Ising trimerized chain, with J₁, J₂, J₃ and h

Each cell of an infinite trimerized chain has spins a, b and c, each ±1. A prime marks a spin of the previous cell. The energy is the sum over cells of w = J₁(ab + bc) + J₂ac′ + J₃(ab′ + bc′) − h(a + b + c). Bound the least energy per cell, E₀, over all sequences, for (J₁, J₂, J₃, h) = (−1, 2, 1, 1), (2, 3, 4, 23) and (1, 3, 2, 6).

A sequence is a walk v → v′ on 8 states, the last cell, and w(x) is the cost of appending x. For any function u, u(v′) − u(v) telescopes, so E₀ ≥ min [w + u(v′) − u(v)] over all steps. Any cycle's mean cost is an upper bound, and the best u reaches the minimum mean cycle.

For (−1, 2, 1, 1), no step is cheaper than appending +++ to +−−, so E₀ ≥ −2 − 2 − 2 − 3 = −9. Howard's policy iteration chooses one step p from each state, at first the cheapest. It keeps the best cycle, reroutes the states that miss it, and solves u(v) = w − (cycle mean) + u(v′) along p. The next round takes the steps of least w + u(v′). The table gives each round's p, after rerouting, and its u.

v | w(+++) | w(++−) | w(+−+) | w(+−−) | w(−++) | w(−+−) | w(−−+) | w(−−−) | p₁ | u₁ | p₂ | u₂
+++ | −1 | 3 | 3 | 3 | −3 | 1 | −3 | −3 | −++ | 0 | −−− | 0
++− | −7 | −3 | 1 | 1 | −1 | 3 | 3 | 3 | +++ | −4 | +++ | −1
+−+ | −3 | 1 | 1 | 1 | −1 | 3 | −1 | −1 | +++ | 0 | −−− | 2
+−− | −9 | −5 | −1 | −1 | 1 | 5 | 5 | 5 | +++ | −6 | +++ | −3
−++ | −1 | 3 | 3 | 3 | −3 | 1 | −3 | −3 | −++ | 0 | −−− | 0
−+− | −7 | −3 | 1 | 1 | −1 | 3 | 3 | 3 | +++ | −4 | +++ | −1
−−+ | −3 | 1 | 1 | 1 | −1 | 3 | −1 | −1 | +++ | 0 | −−− | 2
−−− | −9 | −5 | −1 | −1 | 1 | 5 | 5 | 5 | +++ | −6 | +++ | −3

Gaps are relative to the full range of the energy per cell, from the minimum to the maximum mean cycle, 11.
Round 1: repeating (−++) gives E₀ ≤ −3. A worst step, +++ → −−−, gives E₀ ≥ −3 − 6 = −9, a gap of 55%.
Round 2: repeating (−−− +++) gives E₀ ≤ −6. Take u = u₂. Then no excess Δ = w + u(v′) − u(v) + 6 is negative:

v | u | Δ(+++) | Δ(++−) | Δ(+−+) | Δ(+−−) | Δ(−++) | Δ(−+−) | Δ(−−+) | Δ(−−−)
+++ | 0 | 5 | 8 | 11 | 6 | 3 | 6 | 5 | 0
++− | −1 | 0 | 3 | 10 | 5 | 6 | 9 | 12 | 7
+−+ | 2 | 1 | 4 | 7 | 2 | 3 | 6 | 5 | 0
+−− | −3 | 0 | 3 | 10 | 5 | 10 | 13 | 16 | 11
−++ | 0 | 5 | 8 | 11 | 6 | 3 | 6 | 5 | 0
−+− | −1 | 0 | 3 | 10 | 5 | 6 | 9 | 12 | 7
−−+ | 2 | 1 | 4 | 7 | 2 | 3 | 6 | 5 | 0
−−− | −3 | 0 | 3 | 10 | 5 | 10 | 13 | 16 | 11

Δ vanishes along −−− → +++ → −−−, which repeats (+++ −−−), so E₀ = 2J₁ − J₂ − 2J₃ = −6. No other cycle ties. A cheapest fault, …(+++ −−−) +++ −++ −−− (+++ −−−)…, pays 3 on +++ → −++. Now vary h ≥ 0 alone. As E₀ is concave, certificates at the crossings and limits (not shown) prove the whole table.

a ground state | E₀ | range
(+++ −−−) | −6 | 0 ≤ h ≤ 8/3
(+++) | 2 − 3h | h ≥ 8/3

For (2, 3, 4, 23), no step is cheaper than appending +++ to +−−, so E₀ ≥ 4 − 3 − 8 − 69 = −76.

v | w(+++) | w(++−) | w(+−+) | w(+−−) | w(−++) | w(−+−) | w(−−+) | w(−−−) | p₁ | u₁
+++ | −54 | −12 | −24 | 26 | −26 | 16 | 12 | 62 | +++ | 0
++− | −68 | −26 | −22 | 28 | −28 | 14 | 26 | 76 | +++ | −14
+−+ | −62 | −20 | −32 | 18 | −18 | 24 | 20 | 70 | +++ | −8
+−− | −76 | −34 | −30 | 20 | −20 | 22 | 34 | 84 | +++ | −22
−++ | −54 | −12 | −24 | 26 | −26 | 16 | 12 | 62 | +++ | 0
−+− | −68 | −26 | −22 | 28 | −28 | 14 | 26 | 76 | +++ | −14
−−+ | −62 | −20 | −32 | 18 | −18 | 24 | 20 | 70 | +++ | −8
−−− | −76 | −34 | −30 | 20 | −20 | 22 | 34 | 84 | +++ | −22

Round 1: repeating (+++) gives E₀ ≤ −54. Take u = u₁. Then no excess Δ = w + u(v′) − u(v) + 54 is negative:

v | u | Δ(+++) | Δ(++−) | Δ(+−+) | Δ(+−−) | Δ(−++) | Δ(−+−) | Δ(−−+) | Δ(−−−)
+++ | 0 | 0 | 28 | 22 | 58 | 28 | 56 | 58 | 94
++− | −14 | 0 | 28 | 38 | 74 | 40 | 68 | 86 | 122
+−+ | −8 | 0 | 28 | 22 | 58 | 44 | 72 | 74 | 110
+−− | −22 | 0 | 28 | 38 | 74 | 56 | 84 | 102 | 138
−++ | 0 | 0 | 28 | 22 | 58 | 28 | 56 | 58 | 94
−+− | −14 | 0 | 28 | 38 | 74 | 40 | 68 | 86 | 122
−−+ | −8 | 0 | 28 | 22 | 58 | 44 | 72 | 74 | 110
−−− | −22 | 0 | 28 | 38 | 74 | 56 | 84 | 102 | 138

Δ vanishes along +++ → +++, which repeats (+++), so E₀ = 2J₁ + J₂ + 2J₃ − 3h = −54. No other cycle ties. A cheapest fault, …(+++) +−+ +++ (+++)…, pays 22 on +++ → +−+. Now vary h ≥ 0 alone.

a ground state | E₀ | range
(+−+) | −9 − h | 0 ≤ h ≤ 12
(+++) | 15 − 3h | h ≥ 12

For (1, 3, 2, 6), no step is cheaper than appending +++ to +−−, so E₀ ≥ 2 − 3 − 4 − 18 = −23.

v | w(+++) | w(++−) | w(+−+) | w(+−−) | w(−++) | w(−+−) | w(−−+) | w(−−−) | p₁ | u₁
+++ | −9 | 1 | −5 | 9 | −9 | 1 | −1 | 13 | +++ | 0
++− | −19 | −9 | −7 | 7 | −7 | 3 | 9 | 23 | +++ | −10
+−+ | −13 | −3 | −9 | 5 | −5 | 5 | 3 | 17 | +++ | −4
+−− | −23 | −13 | −11 | 3 | −3 | 7 | 13 | 27 | +++ | −14
−++ | −9 | 1 | −5 | 9 | −9 | 1 | −1 | 13 | +++ | 0
−+− | −19 | −9 | −7 | 7 | −7 | 3 | 9 | 23 | +++ | −10
−−+ | −13 | −3 | −9 | 5 | −5 | 5 | 3 | 17 | +++ | −4
−−− | −23 | −13 | −11 | 3 | −3 | 7 | 13 | 27 | +++ | −14

Round 1: repeating (+++) gives E₀ ≤ −9. Take u = u₁. Then no excess Δ = w + u(v′) − u(v) + 9 is negative:

v | u | Δ(+++) | Δ(++−) | Δ(+−+) | Δ(+−−) | Δ(−++) | Δ(−+−) | Δ(−−+) | Δ(−−−)
+++ | 0 | 0 | 0 | 0 | 4 | 0 | 0 | 4 | 8
++− | −10 | 0 | 0 | 8 | 12 | 12 | 12 | 24 | 28
+−+ | −4 | 0 | 0 | 0 | 4 | 8 | 8 | 12 | 16
+−− | −14 | 0 | 0 | 8 | 12 | 20 | 20 | 32 | 36
−++ | 0 | 0 | 0 | 0 | 4 | 0 | 0 | 4 | 8
−+− | −10 | 0 | 0 | 8 | 12 | 12 | 12 | 24 | 28
−−+ | −4 | 0 | 0 | 0 | 4 | 8 | 8 | 12 | 16
−−− | −14 | 0 | 0 | 8 | 12 | 20 | 20 | 32 | 36

Δ vanishes along +++ → +++, which repeats (+++), so E₀ = 2J₁ + J₂ + 2J₃ − 3h = −9. Other cycles, such as (++−), (+−+), (−++) and (+++ ++−), have no excess either. In all, 17 steps on 5 states lie on such cycles. The largest eigenvalue of their adjacency matrix is the root 3.4142 of x² − 4x + 2, whose logarithm, 1.228, is the residual entropy per cell. Now vary h ≥ 0 alone.

a ground state | E₀ | range
(+++ −−−) | −5 | 0 ≤ h ≤ 2
(++−) | −3 − h | 2 ≤ h ≤ 6
(+++) | 9 − 3h | h ≥ 6